Exactly solvable pieces for the spin-3/2 Heisenberg model on a bond-depleted face-centred cubic lattice, J = (1/2, −1, 1, −1)

Spins 3/2 sit on an infinite face-centred cubic lattice with 1/6 of its bonds removed. Its 3D cell has four sites (A1 to A4), and A4(−1,0,0) is A4 shifted by (−1,0,0) cells. Each cell's 20 bonds form four symmetry classes:
class 1, J₁ = 1/2: A1–A4, A1–A4(−1,0,0), A1–A4(0,1,0), A1–A4(−1,1,0), A2–A3, A2–A3(−1,0,0), A2–A3(0,1,0), A2–A3(−1,1,0) (making sheets)
class 2, J₂ = −1: A1–A2, A1–A2(0,−1,0), A3–A4(0,0,−1), A3–A4(0,1,−1) (making chains)
class 3, J₃ = 1: A1–A1(1,0,0), A2–A2(1,0,0), A3–A3(1,0,0), A4–A4(1,0,0) (making chains)
class 4, J₄ = −1: A1–A1(0,1,0), A2–A2(0,1,0), A3–A3(0,1,0), A4–A4(0,1,0) (making chains)
H = Σ J Sᵢ·Sⱼ counts each bond once, with ħ = 1. Bound the ground-state energy per site, e.

Decimal bounds are rounded outwards (lower ones down, upper ones up). Gaps and percentages come from the printed numbers.

Let cₖ be the mean of ⟨S·S⟩ over class k. The classes have 2, 1, 1 and 1 bonds per site, so e = c₁ − c₂ + c₃ − c₄. An operator inequality on a small piece, averaged over its symmetry copies, constrains c₁, c₂, c₃ and c₄ in any state. Minimizing e under such constraints gives a lower bound. A piece's sites are numbered as listed, and a sum of spins shares its letter with its quantum number.

Single bonds allow −15/4 ≤ c₁, c₂, c₃, c₄ ≤ 9/4, so e ≥ −12, with the optimum c = (−15/4, 9/4, −15/4, 9/4).

Stars.
(a) On the four-arm star {A1, A4, A1(1,0,0), A1(−1,0,0), A4(−1,0,0)}, K = S₂+S₃+S₄+S₅ and T = S₁+K give S₁·K = (1/2)T(T+1) − (1/2)K(K+1) − 15/8, with minimum −21/2 at (K, T) = (6, 9/2) (next −9 at (5, 7/2), then −15/2 at (4, 5/2)). Its bonds 1–2, 1–5 (class 1) and 1–3, 1–4 (class 3) give 2c₁ + 2c₃ ≥ −21/2, which the last optimum's −15 violates.
By c₂ ≤ 9/4, c₄ ≤ 9/4 and (a), e = (−c₂) + (−c₄) + (1/2)(2c₁ + 2c₃) ≥ −9/4 − 9/4 − 21/4 = −39/4, now at c = (−9/4, 9/4, −3, 9/4).

Simplices.
(b) On the triangle {A1, A4, A1(1,0,0)}, T = S₁+S₂+S₃ gives S₁·S₂ + S₁·S₃ + S₂·S₃ = (1/2)T(T+1) − 45/8, with minimum −21/4 at T = 1/2 (next −15/4 at 3/2, then −5/4 at 5/2). Its bonds 1–2, 2–3 (class 1) and 1–3 (class 3) give 2c₁ + c₃ ≥ −21/4, which the last optimum's −15/2 violates.
The new optimum also rests on a piece of an earlier kind.
(c) On the two-arm star {A1, A1(1,0,0), A1(−1,0,0)}, K = S₂+S₃ and T = S₁+K give S₁·K = (1/2)T(T+1) − (1/2)K(K+1) − 15/8, with minimum −6 at (K, T) = (3, 3/2) (next −9/2 at (2, 1/2), then −7/2 at (3, 5/2)). Its two bonds of class 3 give 2c₃ ≥ −6, which the last optimum's −6 just meets.
By c₂ ≤ 9/4, c₄ ≤ 9/4, (c) and (b), e = (−c₂) + (−c₄) + (1/4)(2c₃) + (1/2)(2c₁ + c₃) ≥ −9/4 − 9/4 − 3/2 − 21/8 = −69/8, now at c = (−9/8, 9/4, −3, 9/4).

Complete multipartite pieces gain nothing, as c = (−9/8, 9/4, −3, 9/4) still satisfies all 12 inequalities kept for these pieces, which aren't listed here.

Pieces with weighted inner bonds.
(d) On the 7-site piece {A1, A1(1,0,0), A1(−1,0,0), A4, A4(−1,0,0), A4(0,1,0), A4(−1,1,0)}, K = S₄+S₅, L = S₆+S₇, M = S₂+S₃+K+L and T = S₁+M give 2S₁·M + 3S₆·S₇ + 3S₄·S₅ = T(T+1) − M(M+1) + (3/2)L(L+1) + (3/2)K(K+1) − 105/4, with minimum −69/2 at (K, L, M, T) = (0, 0, 3, 3/2), (0, 1, 4, 5/2) and (1, 1, 5, 7/2) (next −63/2), up to swapping like groups of sites. Its bonds 1–4, 1–5, 1–6, 1–7 (class 1) and 1–2, 1–3, 4–5, 6–7 (class 3), counted with their weights, give 8c₁ + 10c₃ ≥ −69/2, which the last optimum's −39 violates.
(e) On the three-triangle windmill {A1, A4, A1(1,0,0), A1(−1,0,0), A4(−1,0,0), A4(0,1,0), A4(−1,1,0)}, K = S₂+S₃, L = S₄+S₅, M = S₆+S₇, N = K+L+M and T = S₁+N give 4S₁·N + 6S₆·S₇ + 3S₄·S₅ + 3S₂·S₃ = 2T(T+1) − 2N(N+1) + 3M(M+1) + (3/2)L(L+1) + (3/2)K(K+1) − 105/2, with minimum −57 at (K, L, M, N, T) = (1, 1, 0, 2, 1/2), (1, 1, 1, 3, 3/2), (1, 2, 0, 3, 3/2), (1, 2, 1, 4, 5/2) and others (next −54). Its bonds 1–2, 1–5, 1–6, 1–7, 2–3, 4–5 (class 1) and 1–3, 1–4, 6–7 (class 3), counted with their weights, give 22c₁ + 14c₃ ≥ −57, which the last optimum's −267/4 violates.
By c₂ ≤ 9/4, c₄ ≤ 9/4, (d) and (e), e = (−c₂) + (−c₄) + (2/27)(8c₁ + 10c₃) + (1/54)(22c₁ + 14c₃) ≥ −9/4 − 9/4 − 23/9 − 19/18 = −73/9, now at c = (−29/36, 9/4, −101/36, 9/4).

Trial states give upper bounds.
Point the spins in a plane, with A1 at 0°, A2 at 0°, A3 at 90°, A4 at 90°, and turn them by 210°, 0° and 0° per cell along the three axes. Then c₁ = (9/8)cos 90° + (9/8)cos 120°, c₂ = (9/4)cos 0°, c₃ = (9/4)cos 150° and c₄ = (9/4)cos 0°, so e ≤ −7.0110.
Put the whole cell up, reversing with each step along the first axis. Then 4 of 8, 0 of 4, 4 of 4 and 0 of 4 bonds are antiparallel, so c = (0, 9/4, −9/4, 9/4) and e ≤ −27/4 = −6.75.
On each antiparallel bond, with i up and j down, now apply exp(−2iθ SˣᵢSʸⱼ), and write s = sin θ, u = cos θ. These gates commute, and a partner of spin S shortens a site's mean spin by u^(2S). Summing 2S over a site's partners gives m = 12. With g = uᵐ⁻¹, a gated bond's ⟨S·S⟩ is multiplied by gᵢgⱼ + s(gᵢ + gⱼ), and any other's by u^(2S) for each partner that its ends don't share:
  c₁ = (9/8)u¹² − (9/8)u²² − (9/4)su¹¹
  c₂ = (9/4)u²⁴
  c₃ = −(9/4)u²² − (9/2)su¹¹
  c₄ = (9/4)u¹⁸
At s = 0.04, c ≈ (−0.0803, 2.2072, −2.3891, 2.2178) and e ≤ −6.8944.

Each row keeps the pieces above it, except in the last column. Gaps run from the exact fractions above to the −7.0110 of the coplanar state, relative to its magnitude.
pieces added | inequalities kept for these pieces (the strongest for each left side) | e ≥ | gap | e ≥ from these and single bonds
single bonds | 8 | −12.0000 | 71% | −12.0000
stars | 43 | −9.7500 | 39% | −9.7500
simplices | 4 | −8.6250 | 23% | −9.0000
complete multipartite pieces | 12 | −8.6250 | 23% | −10.5000
pieces with weighted inner bonds | 955 | −8.1112 | 16% | −8.1112
The last column also rests on:
  2c₁ + 2c₃ ≥ −12, from equal weights on the square {A1, A4, A1(1,0,0), A4(−1,0,0)} (opposite corners first)
  for simplices, e = (−c₂) + (1/2)c₃ + (−c₄) + (1/2)(2c₁ + c₃) ≥ −9/4 − 15/8 − 9/4 − 21/8 = −9
  for complete multipartite pieces, e = (−c₂) + (−c₄) + (1/2)(2c₁ + 2c₃) ≥ −9/4 − 9/4 − 6 = −21/2
Of the inequalities kept in all rows together, 1008 aren't printed above, as no bound in the table needs them.

So −8.1112 ≤ e ≤ −7.0110. The coplanar state, with c ≈ (−0.5625, 2.25, −1.94856, 2.25), leaves slack 0 in c₂ ≤ 9/4, 0 in c₄ ≤ 9/4, 10.5144 in (d) and 17.3452 in (e). Multiplied by 1, 1, 2/27 and 1/54, that is 0%, 0%, 71% and 29% of the gap of 1.1002. With e ≤ −7.0110, single bonds and the lettered inequalities force −2.731 ≤ c₁ ≤ 0.489; c₂ ≥ 1.149; −3.000 ≤ c₃ ≤ 0.220; c₄ ≥ 1.149.

Varying J₁ alone also uses:
  8c₁ + 2c₃ ≥ −33/2, from weights 2 (1–2, 1–3, 1–4, 1–5) and 1 (2–3, 4–5) on the bow tie {A1, A4, A4(−1,0,0), A4(0,1,0), A4(−1,1,0)}
  22c₁ + 11c₃ ≥ −195/4, from weights 4 (1–2, 1–3, 1–4, 1–5, 1–6, 1–7) and 3 (2–3, 4–5, 6–7) on the three-triangle windmill {A1, A4, A1(1,0,0), A1(−1,0,0), A4(−1,0,0), A4(0,1,0), A4(−1,1,0)}
  32c₁ + 10c₃ ≥ −66, from weights 5 (1–2, 1–3, 1–4, 1–5, 1–6, 1–7) and 3 (2–3, 2–4, 5–6, 5–7) on the 7-site piece {A1, A1(1,0,0), A4, A4(0,1,0), A1(−1,0,0), A4(−1,0,0), A4(−1,1,0)}
The bound is then a broken line:
J₁ | optimal c | e ≥
0 to 2/5 | (−9/16, 9/4, −3, 9/4) | −15/2 − (9/8)J₁
2/5 to 11/14 | (−29/36, 9/4, −101/36, 9/4) | −263/36 − (29/18)J₁
11/14 to 1 | (−37/44, 9/4, −11/4, 9/4) | −29/4 − (37/22)J₁
1 to 8/5 | (−159/88, 9/4, −9/11, 9/4) | −117/22 − (159/44)J₁
8/5 to 2 | (−33/16, 9/4, 0, 9/4) | −9/2 − (33/8)J₁